Which occupied and virtual blocks of T1 and T2 matter: 10 electrons in 8 orbitals of formamidine with its C–N3 bond stretched to 2.10 Å

Formamidine (CH₄N₂, SMILES NC=N, with its heavy atoms numbered from the left), with its C–N3 bond stretched from 1.26 to 2.10 Å. Bond lengths in Å: N1–C 1.36; C–H6 1.08. We keep 10 electrons in 8 localized RHF/cc-pVDZ orbitals, and freeze the other 14. Filled in the mean field: 1 = σ(C–H6), 2 = sp(N3), 3 = π(N1–C), 4 = σ(C–N3), 5 = px(N3). Empty: 6 = π*(N1–C), 7 = σ*(C–N3), 8 = σ*(C–H6).

H = Σ h_pq E_pq + ½ Σ (pq|rs)(E_pq E_rs − δ_qr E_ps), where E_pq = a_p†a_q + b_p†b_q, and a and b annihilate up and down electrons. Our bounds are for this finite model, defined by these rounded integrals, with h_pq = h_qp, (pq|rs) = (qp|rs) = (rs|pq) and all others zero. Repulsion integrals under 12 were replaced by their mean field. All energies are in millihartree.
h11 = −3704, h22 = −3977, h33 = −3030, h44 = −3856, h55 = −3532, h66 = −3309, h77 = −3703, h88 = −2799, h12 = −1, h13 = 7, h14 = −163, h17 = −61, h18 = −378, h23 = −2, h24 = −126, h27 = 200, h34 = 10, h35 = −17, h36 = 295, h47 = 31, h48 = −20, h56 = −25, h67 = −2, h68 = −3, h78 = −7
(11|11) = 714, (11|22) = 215, (11|33) = 314, (11|44) = 401, (11|55) = 208, (11|66) = 464, (11|77) = 265, (11|88) = 645, (22|22) = 755, (22|33) = 172, (22|44) = 348, (22|55) = 613, (22|66) = 240, (22|77) = 612, (22|88) = 213, (33|33) = 569, (33|44) = 312, (33|55) = 178, (33|66) = 425, (33|77) = 216, (33|88) = 312, (44|44) = 595, (44|55) = 341, (44|66) = 473, (44|77) = 432, (44|88) = 414, (55|55) = 629, (55|66) = 242, (55|77) = 569, (55|88) = 208, (66|66) = 544, (66|77) = 308, (66|88) = 458, (77|77) = 651, (77|88) = 269, (88|88) = 638
(14|14) = 17, (16|16) = 36, (18|18) = 154, (24|24) = 16, (25|25) = 100, (27|27) = 93, (36|36) = 97, (46|46) = 52, (47|47) = 103, (48|48) = 26, (56|56) = 17, (57|57) = 30, (67|67) = 12, (68|68) = 26
(11|14) = 25, (11|17) = −24, (11|27) = −26, (11|36) = −78, (11|47) = 88, (11|48) = 38, (11|56) = −33, (22|17) = 29, (22|18) = 22, (22|36) = −29, (22|47) = −123, (22|56) = 65, (33|17) = −13, (33|18) = 54, (33|27) = −20, (33|36) = 96, (33|47) = 58, (33|48) = −14, (33|56) = −30, (33|78) = −13, (44|14) = 17, (44|18) = 98, (44|24) = 17, (44|27) = −53, (44|36) = −79, (44|47) = 91, (44|48) = −13, (44|56) = −20, (55|17) = 27, (55|18) = 24, (55|36) = −27, (55|47) = −109, (55|56) = 67, (66|14) = 20, (66|18) = 108, (66|27) = −32, (66|36) = −53, (66|47) = 104, (66|56) = −39, (77|17) = 28, (77|18) = 47, (77|24) = 15, (77|27) = −27, (77|36) = −42, (77|47) = −95, (77|56) = 47, (88|14) = 18, (88|17) = −22, (88|27) = −27, (88|36) = −75, (88|47) = 94, (88|48) = 28, (88|56) = −32
(13|16) = −14, (14|18) = 13, (14|48) = 17, (16|46) = 24, (16|68) = 27, (18|36) = −26, (18|47) = 34, (18|78) = −13, (24|27) = −36, (25|26) = 17, (34|46) = −20, (36|47) = −24, (45|46) = −12, (45|57) = −12, (46|67) = 23, (46|68) = 19, (47|56) = −33, (48|78) = 13

We want the energy E of the lowest singlet to within 5, using only some blocks of the three-index conditions. A block takes each factor from one class of the mean field's orbitals: occupied (o), {1,2,3,4,5}; virtual (v), {6,7,8}. The variational 2-RDM (two-electron reduced density matrix) lower bound, or bootstrap, is a semidefinite program. Its unknowns are the one- and two-body moments (expectation values), and it minimizes ⟨H⟩ under conditions that the true state meets. The moments that it finds, the minimizer, need not be those of any state. They can be taken real, and averaged over spin rotations. We start with the sum rules ⟨N⟩ = 10, ⟨E_pq N⟩ = 10⟨E_pq⟩ and ⟨S²⟩ = 0, and with ⟨O†O⟩ ≥ 0 for every O that removes two electrons (the P condition), adds two (Q) or moves one (G). At each step we try further conditions, shortlist them, and from that list keep the cheapest that meets the target, or else the cheapest that gains at least nine tenths as much as the best. A new block can be a matrix of its own, or share one with other blocks, which adds the entries between them. If it joins the last matrix that we kept, we count only the rise in cost.

For orbital 1, say, α1 = a1†a1, β1 = b1†b1, α1′ = 1 − α1, n1 = E11, m1 = 2 − n1, S1 is its spin, and z1 and d1 project on zero and double occupation. A configuration lists the number of electrons in each orbital. The upper bound comes from a truncated configuration-interaction (CI) trial state, here multireference CISD (up to two electrons moved from 22222000 or 22211110), at −20872.42. Its main configurations, with their weights rounded down, are 22222000 71.1%, 22211110 11.6%, 22221100 10.2%, 22212010 1.6%, 12221110 0.76%, 22022200 0.70%. We build several such states with the help of full CI, which is affordable here, and pick one with a small error. Full CI also guides the search, by showing how much is left to gain. Numbers are computed in floating point unless they are called proved. Proved bounds are rounded outwards. Unproved energies and gains can be off by 1 in their last digit, as we round them so that they add up. Working uses the printed numbers, an expectation value given without working uses the unrounded moments, and a 0 may be a small number rounded.

Step 1. P, Q and G give −20895.19, which leaves a gap of 22.77. We show a few of the moments, rounded, in units of 10⁻⁴. We mostly pick ones that differ a lot from the trial state's, or that a test below depends on.
moment | meaning | trial state | minimizer
d8 | σ*(C–H6) doubly occupied | 57 | 123
m5 | holes in px(N3) | 2454 | 3094
n6 | electrons in π*(N1–C) | 2633 | 3266
m1n6 | holes in σ(C–H6) times electrons in π*(N1–C) | 132 | 460
m1n8 | holes in σ(C–H6) times electrons in σ*(C–H6) | 249 | 502
E74 | an electron from σ(C–N3) to σ*(C–N3) | −2678 | −2964
E61E86 | electrons from σ(C–H6) to π*(N1–C) and from π*(N1–C) to σ*(C–H6) | −95 | −361
Against the trial state, the minimizer changes the terms of H that move no electrons by +37.1. Among the others, it saves most on moving an electron from σ(C–N3) to σ*(C–N3) (−14.8), then a pair from σ(C–H6) to σ*(C–H6) (−10.0), then a pair from σ(C–N3) to σ*(C–N3) (−9.7).
With K = n6 + n7 + n8 electrons excited, ⟨K(K − 1)⟩/⟨K⟩ would be 1 for double excitations alone. It is 0.79 in the trial state and 1.21 in the minimizer, whose excitations come in larger bunches.

To find the numbered tests, we scan thousands of simple three-index inequalities at the minimizer, and pick a few that it breaks, favouring short ones with a large estimated gain.

Erdahl's T2 condition is ⟨O†O + OO†⟩ ≥ 0 for any sum O of products of a creator followed by two annihilators. The three-body terms cancel.
(1) This tests the amplitude for moving an electron from σ(C–H6) to σ*(C–H6) with the T2 operators u = b8†a1a8 and v = b6†a6a8, writing (u,v) for ⟨u†v + vu†⟩.
(u,u) = ⟨α1α8β8′ + α1′α8′β8⟩ = ⟨½ n8 − d8 + ⅔ S1·S8⟩ = ½(266) − 123 + ⅔(−14) ≈ 0.7
(v,v) = ⟨α6β6′α8 + α6′β6α8′⟩ = ⟨½ n6 − d6 + ⅔ S6·S8⟩ = ½(3266) − 230 + ⅔(−11) ≈ 1396
(u,v) = ⟨−a6†b8†b6a1⟩ = ⟨−⅙ E81n6 − ⅓ E61E86⟩ = −⅙(−137) − ⅓(−361) ≈ 143
For O = 12u − v, (O,O) = 144(0.7) + 1396 − 24(143) ≈ −1935, which is impossible. The trial state gives 866.

T1 is like T2, but for products of three annihilators.
(2) This tests the amplitude for moving an electron from σ(C–H6) to σ(C–N3) with the T1 operators u = a1a6a8 and v = a4a6a8.
(u,u) = ⟨α1α6α8 + α1′α6′α8′⟩ = ⟨½ m1 − ¼ m1n6 − ¼ m1n8 + ¼ n6n8 + ⅓ S1·S6 + ⅓ S1·S8 + ⅓ S6·S8⟩ = ½(384) − ¼(460) − ¼(502) + ¼(239) + ⅓(19) + ⅓(−14) + ⅓(−11) = 9.25
(v,v) = ⟨α4α6α8 + α4′α6′α8′⟩ = ⟨½ m4 − ¼ m4n6 − ¼ m4n8 + ¼ n6n8 + ⅓ S4·S6 + ⅓ S4·S8 + ⅓ S6·S8⟩ = ½(2059) − ¼(2035) − ¼(281) + ¼(239) + ⅓(354) + ⅓(20) + ⅓(−11) ≈ 631
(u,v) = ⟨−a4†a1 + a4†a1α6 + a4†a1α8⟩ = ⟨−½ E41 + ⅙ E41n6 + ⅙ E41n8 − ⅙ E61E46 − ⅙ E81E48⟩ = −½(442) + ⅙(287) + ⅙(−16) − ⅙(40) − ⅙(−13) ≈ −180
For O = 4u + v, (O,O) = 16(9.25) + 631 + 8(−180) = −661, which is impossible. The trial state gives 39.

A condition's cost is its number of Lagrange multipliers: one for an equation or inequality, and r(r + 1)/2 for each spin block with r rows, which makes 6304 for P, Q and G. Its least eigenvalue is that of its matrix at the current minimizer, in the moments' units, with a row for each distinct product of operators. Its gain is the rise in the bound when we add it and solve again.
condition | cost | least eigenvalue | gain
T1 on ooo | 875 | 6849 | 0.00
T1 on oov | 3315 | −105 | 0.99
T1 on ovv | 1155 | −76 | 1.72
T1 on vvv | 37 | 6924 | 0.00
T2 on o†oo | 9150 | −36 | 0.60
T2 on o†ov | 14175 | −107 | 3.07
T2 on o†vv | 1155 | 6846 | 0.00
T2 on v†oo | 3315 | 6796 | 0.00
T2 on v†ov | 5130 | −108 | 0.81
T2 on v†vv | 423 | 2.1 | 0.00
We keep T2 on o†ov, and the gap falls to 19.70.

Step 2. The unit is now 10⁻³.
moment | meaning | trial state | minimizer
d8 | σ*(C–H6) doubly occupied | 6 | 11
m5 | holes in px(N3) | 245 | 313
n7 | electrons in σ*(C–N3) | 185 | 251
m4n8 | holes in σ(C–N3) times electrons in σ*(C–H6) | 4 | 33
E74 | an electron from σ(C–N3) to σ*(C–N3) | −268 | −301
⟨K(K − 1)⟩/⟨K⟩ is 1.15, against 0.79 in the trial state.

(3) This tests the amplitude for moving an electron from σ(C–H6) to σ*(C–H6) with the T2 operators u = b8†a1a8, v = b8†a4a8 and w = b6†a6a8.
(u,u) = ⟨α1α8β8′ + α1′α8′β8⟩ = ⟨½ n8 − d8 + ⅔ S1·S8⟩ = 0
(v,v) = ⟨α4α8β8′ + α4′α8′β8⟩ = ⟨½ n8 − d8 + ⅔ S4·S8⟩ = 1.3
(w,w) = ⟨α6β6′α8 + α6′β6α8′⟩ = ⟨½ n6 − d6 + ⅔ S6·S8⟩ = 142.9
(u,v) = ⟨a4†a1α8 − a4†a1β8⟩ = ⟨−⅙ E41n8 − ⅓ E81E48⟩ = 0.3
(u,w) = ⟨−a6†b8†b6a1⟩ = ⟨−⅙ E81n6 − ⅓ E61E86⟩ = 13.6
(v,w) = ⟨−a6†b8†b6a4⟩ = ⟨−⅙ E84n6 − ⅓ E64E86⟩ = 10.9
For O = 9u + 3v − w, (O,O) = 81(0) + 9(1.3) + 142.9 + 54(0.3) − 18(13.6) − 6(10.9) ≈ −139, which is impossible. The trial state gives 89.

(4) This tests the amplitude for moving two electrons from σ(C–H6) and σ(C–N3) to π*(N1–C) with the T1 operators u = a1b4a8, v = b1a4a8 and w = a6b6a8.
(u,u) = ⟨α1β4α8 + α1′β4′α8′⟩ = ⟨½ n8 + ¼ m1m4 − ¼ m1n8 − ¼ m4n8 − ⅓ S1·S4 + ⅓ S1·S8 − ⅓ S4·S8⟩ = ½(24) + ¼(35) − ¼(46) − ¼(33) − ⅓(0) + ⅓(−1) − ⅓(1) ≈ 0.3
(v,v) = ⟨β1α4α8 + β1′α4′α8′⟩ = ⟨½ n8 + ¼ m1m4 − ¼ m1n8 − ¼ m4n8 − ⅓ S1·S4 − ⅓ S1·S8 + ⅓ S4·S8⟩ = ½(24) + ¼(35) − ¼(46) − ¼(33) − ⅓(0) − ⅓(−1) + ⅓(1) ≈ 1.7
(w,w) = ⟨α6β6α8 + α6′β6′α8′⟩ = ⟨1 − n6 − ½ n8 + d6 + ½ n6n8⟩ = 1000 − 329 − ½(24) + 21 + ½(28) = 694
(u,v) = ⟨−a1†b4†b1a4⟩ = ⟨⅔ S1·S4⟩ = ⅔(0) = 0
(u,w) = ⟨a6†b6†b4a1⟩ = ⟨½ E61E64⟩ = ½(−88) = −44
(v,w) = ⟨−a6†b6†b1a4⟩ = ⟨−½ E61E64⟩ = −½(−88) = 44
For O = 10u − 8v + w, (O,O) = 100(0.3) + 64(1.7) + 694 − 160(0) + 20(−44) − 16(44) ≈ −751, which is impossible. The trial state gives 466.

From here on we list a block on its own only if its least eigenvalue is negative, and among the six lowest for single blocks. We try only a few shared matrices: up to five that add a block to the last matrix that we kept and, from step 3, up to two that pair new blocks of the other type, T1 or T2. Where there are more to choose from, we compare their least eigenvalues, and favour low ones. We solve with 14 conditions, and list 9.
condition | cost | least eigenvalue | gain
T1 on oov | 3315 | −3.2 | 0.60
T1 on ovv | 1155 | −2.7 | 0.16
T2 on o†oo | 9150 | −1.0 | 0.03
T2 on v†ov | 5130 | −1.1 | 0.10
T2 on o†ov and o†oo in one matrix | 31650 | −10 | 2.69
T2 on o†ov and o†vv in one matrix | 9030 | −7.7 | 1.12
T2 on o†ov and v†oo in one matrix | 16815 | −4.7 | 1.49
T2 on o†ov and v†ov in one matrix | 22005 | −12 | 3.44
T2 on o†ov and v†vv in one matrix | 5148 | −2.2 | 0.68
The last addition has cut the gain of T1 on ovv from 1.72 to 0.16. We keep T2 on o†ov and v†ov in one matrix, and the gap falls to 16.26.

Step 3. The unit is now 10⁻⁴.
moment | meaning | trial state | minimizer
m5 | holes in px(N3) | 2454 | 3059
n7 | electrons in σ*(C–N3) | 1848 | 2492
m1n8 | holes in σ(C–H6) times electrons in σ*(C–H6) | 249 | 400
E74 | an electron from σ(C–N3) to σ*(C–N3) | −2678 | −3013
E74² | a pair from σ(C–N3) to σ*(C–N3) | −1713 | −2302
⟨K(K − 1)⟩/⟨K⟩ is 1.02, against 0.79 in the trial state.

(5) This tests the amplitude for moving a pair from σ(C–N3) to σ*(C–N3) with the T1 operators u = a1b1a8, v = a4b4a8 and w = a7b7a8.
(u,u) = ⟨α1β1α8 + α1′β1′α8′⟩ = ⟨½ n8 + z1 − ½ m1n8⟩ = ½(219) + 91 − ½(400) = 0.5
(v,v) = ⟨α4β4α8 + α4′β4′α8′⟩ = ⟨½ n8 + z4 − ½ m4n8⟩ = ½(219) + 195 − ½(226) = 191.5
(w,w) = ⟨α7β7α8 + α7′β7′α8′⟩ = ⟨1 − n7 − ½ n8 + d7 + ½ n7n8⟩ = 10000 − 2492 − ½(219) + 304 + ½(197) = 7801
(u,v) = ⟨a4†b4†b1a1⟩ = ⟨½ E41²⟩ = ½(22) = 11
(u,w) = ⟨a7†b7†b1a1⟩ = ⟨½ E71²⟩ = ½(138) = 69
(v,w) = ⟨a7†b7†b4a4⟩ = ⟨½ E74²⟩ = ½(−2302) = −1151
For O = 10u − 6v − w, (O,O) = 100(0.5) + 36(191.5) + 7801 − 120(11) − 20(69) + 12(−1151) = −1767, which is impossible. The trial state gives 3128.

We solve with 14 conditions, and list 8.
condition | cost | least eigenvalue | gain
T1 on oov | 3315 | −23 | 0.20
T1 on ovv | 1155 | −7.9 | 0.04
T2 on o†ov, v†ov and o†oo in one matrix | 45150 | −105 | 4.28
T2 on o†ov, v†ov and o†vv in one matrix | 13755 | −101 | 2.36
T2 on o†ov, v†ov and v†oo in one matrix | 24915 | −107 | 2.71
T2 on o†ov, v†ov and v†vv in one matrix | 7983 | −22 | 0.97
T1 on ovv and vvv in one matrix | 1567 | −44 | 0.21
T1 on oov and vvv in one matrix | 3982 | −42 | 0.69
We keep T2 on o†ov, v†ov and o†oo in one matrix, and the gap falls to 11.98.

Step 4.
moment | meaning | trial state | minimizer
m5 | holes in px(N3) | 2454 | 3010
n7 | electrons in σ*(C–N3) | 1848 | 2380
S5·S6 | spin correlation of px(N3) and π*(N1–C) | −1636 | −1993
E74 | an electron from σ(C–N3) to σ*(C–N3) | −2678 | −3011
E81² | a pair from σ(C–H6) to σ*(C–H6) | −1358 | −1731
Against the trial state, the minimizer changes the terms of H that move no electrons by +35.9. Among the others, it saves most on moving an electron from σ(C–N3) to σ*(C–N3) (−17.9), then a pair from σ(C–H6) to σ*(C–H6) (−5.7).
⟨K(K − 1)⟩/⟨K⟩ is 0.93, against 0.79 in the trial state.

We solve with 12 conditions, and list 7.
condition | cost | least eigenvalue | gain
T1 on oov | 3315 | −4.2 | 0.02
T1 on ovv | 1155 | −4.2 | 0.02
T2 on o†ov, v†ov, o†oo and o†vv in one matrix | 20130 | −53 | 2.75
T2 on o†ov, v†ov, o†oo and v†oo in one matrix | 35790 | −72 | 2.66
T2 on o†ov, v†ov, o†oo and v†vv in one matrix | 11808 | −19 | 1.14
T1 on oov and vvv in one matrix | 3982 | −15 | 0.22
T1 on oov and ovv in one matrix | 8295 | −14 | 0.26
We keep T2 on o†ov, v†ov, o†oo and o†vv in one matrix, and the gap falls to 9.23.

Step 5.
moment | meaning | trial state | minimizer
m5 | holes in px(N3) | 2454 | 2967
n7 | electrons in σ*(C–N3) | 1848 | 2330
S5·S6 | spin correlation of px(N3) and π*(N1–C) | −1636 | −1946
E74 | an electron from σ(C–N3) to σ*(C–N3) | −2678 | −2976
E81² | a pair from σ(C–H6) to σ*(C–H6) | −1358 | −1700

We solve with 10 conditions, and list 6.
condition | cost | least eigenvalue | gain
T1 on oov | 3315 | −1.6 | 0.00
T1 on ovv | 1155 | −3.7 | 0.01
T2 on o†ov, v†ov, o†oo, o†vv and v†oo in one matrix | 39615 | −25 | 2.11
T2 on o†ov, v†ov, o†oo, o†vv and v†vv in one matrix | 13158 | −21 | 1.74
T1 on ooo and ovv in one matrix | 3980 | −15 | 0.14
T1 on oov and ovv in one matrix | 8295 | −10 | 0.18
We keep T2 on o†ov, v†ov, o†oo, o†vv and v†oo in one matrix, and the gap falls to 7.12.

Step 6.
moment | meaning | trial state | minimizer
m5 | holes in px(N3) | 2454 | 2930
n7 | electrons in σ*(C–N3) | 1848 | 2279
S5·S6 | spin correlation of px(N3) and π*(N1–C) | −1636 | −1927
E74 | an electron from σ(C–N3) to σ*(C–N3) | −2678 | −2996
E81² | a pair from σ(C–H6) to σ*(C–H6) | −1358 | −1692

We solve with 8 conditions, and list 5.
condition | cost | least eigenvalue | gain
T1 on oov | 3315 | −2.1 | 0.01
T1 on ovv | 1155 | −1.2 | 0.00
T2 on o†ov, v†ov, o†oo, o†vv, v†oo and v†vv in one matrix | 15453 | −20 | 1.83
T1 on ooo and ovv in one matrix | 3980 | −12 | 0.08
T1 on oov and ovv in one matrix | 8295 | −6.3 | 0.10
We keep T2 on o†ov, v†ov, o†oo, o†vv, v†oo and v†vv in one matrix, and the gap falls to 5.29.

In one more step we solve with 6 conditions, but the one that we would keep narrows the gap by under 1%. We stop without it.

T2′ extends T2 by letting each of its two squares add its own single annihilators, on any of the same orbitals, to O.
These six additions cost 156528, and fall short of the target. For comparison, P, Q and G would leave 12.57 with all of T1 at a cost of 15792, or 5.29 with all of T2′ at a cost of 164856.

For the conditions that we kept, the Lagrange multipliers write H as a constant plus terms with nonnegative expectation values (a sum-of-squares certificate, too long to print). Rounding them and the trial state, checking in exact arithmetic and rounding the result outwards proves −20877.71 ≤ E ≤ −20872.41.
Evaluating the certificate in the trial state shows where the remaining gap is, rounded so as to add up: 0.11 in P, 0.39 in Q, 0.44 in G and 4.35 in T2 on o†ov, v†ov, o†oo, o†vv, v†oo and v†vv in one matrix. Full CI gives −20875.80, so 3.38 of the gap is the trial state's own error.